Bose–Hubbard model on the triangular superlattice at filling 1

Each site of the infinite triangular superlattice (a triangular lattice with A on one of its three sublattices and B on the others) holds any number of bosons, n = b†b. An A site (1/3 of all) has 6 AB bonds, and a B site has 3 AB bonds and 3 BB bonds.
H = −Σ_AB K_ij − Σ_BB K_ij + Σ u_i, with K_ij = b_i†b_j + h.c. and u = 20n(n − 1), to which B sites add 16n.
Bound e, the lowest energy per site at mean density ⟨n⟩ = 1.

Bounds and percentage ranges are rounded outwards (lower ends down, upper ends up), and the tail's coefficients down. Gaps and other percentages come from the printed numbers.

Anderson's bound writes H as a sum of overlapping cluster Hamiltonians h, each at least its lowest level. A chemical potential handles the density: replacing u by v = u − 19n shifts e by −19. Each h conserves N = Σ n, so small N can be diagonalized (levels at or near the minimum are rounded down, to certified floors). For the tail of large N, h is bounded by a sum of one-site floors, since ±K_ij ≤ n_i + n_j.
An AB bond, from A to B, has h = −K₁₂ + (1/6)v₁ + (1/6)v₂. On |0, 2⟩, |1, 1⟩, |2, 0⟩ it is [17/3, −√2, 0; −√2, −11/3, −√2; 0, −√2, 1/3]. For N = 0…2 the lowest levels are 0, −3.5, −4.2991. For whole n the floor is (10/3)n² − 7.5n ≥ 3n − 23/3 on A and (10/3)n² − (29/6)n ≥ 3n − 4.5 on B, so h ≥ 3N − 73/6, which is at least −3.1667 from N = 3 on.
A BB bond has h = −K₁₂ + (1/6)(v₁ + v₂). On |1, 1⟩, |2, 0⟩ (symmetrized) it is [−1, −2; −2, 17/3]. For N = 0…2 the lowest levels are 0, −1.5, −1.554. For whole n the floor is (10/3)n² − (29/6)n ≥ 5n − 6.5 on each end, so h ≥ 5N − 13, which is at least 2 from N = 3 on.
So e ≥ 19 + 2 × (−4.2991) − 1.554 ≥ 8.847.

For the star of bonds around an A site, let h be 0.66u − 17.76n at the centre, plus the mean of 0.3u − 5.96n − 2.7K over its 6 AB neighbours. For N = 0…10 the lowest levels are 0, −17.829, −18.35, −18.775, −19.105, −19.335, −19.4522, −19.426, −18.292, −16.92, −15.352. For whole n the floor is 13.2n² − 33.66n ≥ 1.38n − 21.84 on the centre and n² − (493/300)n ≥ 1.38n − 307/150 on each of 6 tips, so h ≥ 1.38N − 34.12, which is at least −18.94 from N = 11 on.
For the star of bonds around a B site, let h be 0.72u − 21.57n at the centre, plus the mean of 0.17u − 5.56n − 1.65K over its 3 AB neighbours, plus the mean of 0.13u − 4.33n − 1.5K over its 3 BB neighbours. For N = 0…10 the lowest levels are 0, −10.237, −12.287, −14.211, −15.994, −16.941, −17.764, −18.445, −18.427, −18.169, −17.678, and none is below −16.929 from there to N = 15. For whole n the floor is 14.4n² − 27.6n ≥ 2.1n − 15.3 on the centre, (17/15)n² − 3.5367n ≥ 2.1n − 6.7401 on each of 3 tips and (13/15)n² − (127/60)n ≥ 2.1n − 149/30 on each of 3 tips, so h ≥ 2.1N − 50.4203, which is at least −16.8203 from N = 16 on.
The stars add up to H with u replaced by u − 28.88n, so e ≥ 28.88 + 1/3 × (−19.4522) + 2/3 × (−18.445) ≥ 10.099.

Trial states bound e from above. The best Gutzwiller product of one-site states that was found has probabilities P(0), P(1), … ≈ 0.001, 0.989, 0.010, <0.001, … with |⟨b⟩| = 0.17 on A, and 0.007, 0.991, 0.002, <0.001, … with |⟨b⟩| = 0.15 on B. From its unrounded amplitudes, on-site energy 10.813 and hopping −0.147 give e ≤ 10.666. Products of clusters of 2 sites, holding 1/6 of the AB bonds and 1/6 of the BB bonds, give 10.611. Those of 3 sites, holding 1/3 of the AB bonds and 1/3 of the BB bonds, give 10.545. Those of 4 sites, holding 5/12 of the AB bonds and 5/12 of the BB bonds, give 10.511. A pair gas starts from n = 1 everywhere, with energy 10.6667. Exciting a bond to the normalized first-order correction to its two sites costs Δ = 840/29 and 40, with matrix element τ = 1.857 and 2 on AB and BB bonds. Let ψ be the square root of a distribution that excites disjoint bonds with weight y² each, y = 0.062 and 0.049. As ψ ≥ 0 and no off-diagonal element of H is positive, other hops can be dropped, and a bond that is excited with probability w adds at most w(Δ − 2τ/y). The monomer–dimer recursion gives w ≥ 0.003704 and 0.002320. With 2 and 1 bonds per site that adds at most −0.3257, so e ≤ 10.341.

In the table, a cluster's bonds first have equal weights within a class, each with its share of its ends. Then each u, n and bond gets its own weight. The chemical potential is optimized for every entry. Sectors up to the listed N are certified one by one, on symmetric states, which hold the lowest level by Perron–Frobenius. A star's rim is the bonds among its tips. Gaps from the reweighted bounds to 10.341 are relative to T = 0.633, the size of the retained hopping energy in the pair gas.
clusters | sites | N ≤ | states in the largest sector | e ≥ (equal) | e ≥ (reweighted) | gap | seconds
bonds | 2, 2 | 24 | 25 | 8.847 | 8.999 | 212% | 0.2
triangles | 3 | 6 | 16 | 9.450 | 9.450 | 141% | 0.05
two triangles on one bond | 4, 4 | 8 | 95 | 9.708 | 9.773 | 90% | 0.4
stars | 7, 7 | 15 | 3517 | 9.987 | 10.107 | 37% | 3
stars with their rims | 7, 7 | 15 | 9651 | 9.966 | 10.108 | 37% | 7

Once averaged over the lattice's symmetries, a state has the same ⟨n⟩, ⟨u⟩ and ⟨K⟩ throughout each class, and reweighting exploits that. The optimum of the equally weighted stars with their rims has these uncertified averages:
part | averages | its best share of the class's u or K
α: 1 A site of degree 6 | ⟨n⟩ = 1.04, ⟨u⟩ = 1.96 | 0.68
β: 6 B sites of degree 3 | ⟨n⟩ = 0.99, ⟨u⟩ = 16.57 | 0.19
6 AB bonds α–β | ⟨K⟩ = 0.48 | 0.48
6 BB bonds β–β | ⟨K⟩ = 0.49 | 0.06
γ: 1 B site of degree 6 | ⟨n⟩ = 0.95, ⟨u⟩ = 15.69 | 0.68
δ: 3 A sites of degree 3 | ⟨n⟩ = 1.04, ⟨u⟩ = 2.18 | 0.32
ε: 3 B sites of degree 3 | ⟨n⟩ = 0.97, ⟨u⟩ = 16.15 | 0.13
3 AB bonds γ–δ | ⟨K⟩ = 0.57 | 0.51
3 BB bonds γ–ε | ⟨K⟩ = 0.47 | 0.94
6 AB bonds δ–ε | ⟨K⟩ = 0.61 | 0.01
After reweighting, ⟨u⟩ = 2.06 on A sites, ⟨u⟩ = 16.27 on B sites, ⟨K⟩ = 0.49 on AB bonds and ⟨K⟩ = 0.45 on BB bonds. Leaving the weights of n, of u or of the bonds unoptimized gives 10.033, 10.021 or 10.014. With all weights free, also making equivalent sites agree on every P(n) up to n = 4 gives 10.109. Thus 10.109 ≤ e ≤ 10.341, and the Gutzwiller bound is too high by 51% to 88% of T.

With the hopping scaled by s, using reweighted stars:
s | e ≥ | Gutzwiller e ≤ | its largest |⟨b⟩|
1/4 | 10.642 | 10.667 | 0
1/2 | 10.559 | 10.667 | 0
3/4 | 10.392 | 10.667 | 0
5/4 | 9.665 | 10.415 | 0.58
3/2 | 9.045 | 9.864 | 0.72
2 | 7.352 | 8.259 | 0.85
As e is concave in s, the true hopping energy at s = 1 is at least (9.045 − 10.341)/0.5 = −2.592 and at most (10.341 − 10.559)/0.5 = −0.436.